Entropy of a four-colour vertex model on the square lattice

Each edge of the infinite square lattice has one of the colours a, b, c, d. Counting the distinct colours on its four edges, a vertex has Boltzmann weight 1 with one colour or three colours; and is otherwise forbidden. Bound κ = lim Z^(1/N), where Z sums these weights on a rectangle of N vertices, with the outgoing edges free. The entropy per vertex is ln κ.

Bounds are rounded outwards (lower ones down, upper ones up). Gaps and percentages come from the printed numbers.

Let λₙ and μₙ be the growth factors of Z per row on an open strip and on a cylinder, with rows of n vertices. Building Z column by column instead uses a matrix S that is symmetric, because the weights are mirror symmetric. Rayleigh's principle for S, with half of a strip as trial vector, gives κ^(n−m) ≥ λₙ/λₘ for even m < n, and tr Sⁿ gives κⁿ ≤ μₙ for even n (Calkin–Wilf).

Each growth factor is the top eigenvalue of a transfer matrix T, in which a row stands for the n edges that lead to the next. Rows equivalent under spatial symmetry or any permutation of the states form one class. Entry (i, j) sums the weights of all rows of class j that can follow one of class i. Rows that are forbidden, or that nothing can follow, are left out.

With no vertices a row is one free edge, so λ₀ = 4.
Strip of 1, on a alone: λ₁ = 37.
Strip of 2, on aa, ab: T = [91 258; 86 254], so λ₂ = (345 + √115321)/2 ≈ 342.29.
Cylinder of 2, joined both ways round, on aa, ab: T = [37 54; 18 68], so μ₂ = (105 + √4849)/2 ≈ 87.317.
Strip of 3, on aaa, aab, aba, abc: T = [223 1260 612 1194; 210 1230 584 1184; 204 1168 590 1156; 199 1184 578 1166] maps (39, 38, 37, 37) to (123399, 120346, 116942, 117281), so 116942/37 ≤ λ₃ ≤ 117281/37. Numerically, λ₃ ≈ 3166.6.
Cylinder of 3, on aaa, aab, abc: T = [49 468 318; 52 450 292; 53 438 286] maps (43, 41, 40) to (34015, 32366, 31677), so 32366/41 ≤ μ₃ ≤ 31677/40. Numerically, μ₃ ≈ 790.44.
Cylinder of 4, on aaaa, aaab, aabb, aabc, abab, abac, abcd: T = [169 1488 852 2856 378 1428 720; 124 1482 704 2824 340 1348 676; 142 1408 812 2768 324 1368 704; 119 1412 692 2804 330 1316 664; 126 1360 648 2640 340 1320 640; 119 1348 684 2632 330 1336 664; 120 1352 704 2656 320 1328 672], so μ₄ ≈ 7325.8.

Each eigenvalue lies between a Rayleigh quotient and the largest ratio (Tv)ᵢ/vᵢ of a positive vector (Collatz–Wielandt), and what follows uses those enclosures unrounded, or the exact values. The table takes the best m, and gives the least gap so far in ln κ over the entropy, Δ ≈ 2.22 per vertex. The time at n = 5 includes finding μ₅.
n | m | κ ≥ | κ ≤ | gap/Δ | time
1 | 0 | 9.2500 | – | – | <0.01 s
2 | 0 | 9.2506 | 9.3444 | 0.45% | <0.01 s
3 | 2 | 9.2512 | – | 0.45% | <0.01 s
4 | 2 | 9.25121 | 9.25155 | 0.0017% | 0.01 s
5 | 4 | 9.25121 | – | 0.0017% | 0.05 s
6 | 4 | 9.2512178 | 9.2512195 | 8.3×10⁻⁶% | 0.2 s
7 | 6 | 9.2512178 | – | 8.3×10⁻⁶% | 0.2 s
8 | 6 | 9.2512178844 | 9.2512178938 | 4.6×10⁻⁸% | 3 s

Parity matters here: μ₃^(1/3) = 9.2460 is below κ.

Altogether 2.2247552060 ≤ ln κ ≤ 2.2247552071. Averaging each vertex weight independently, like Pauling, gives κ ≈ 16 × 148/256 = 9.2500, whose logarithm lies 0.0059% of Δ below the lower bound.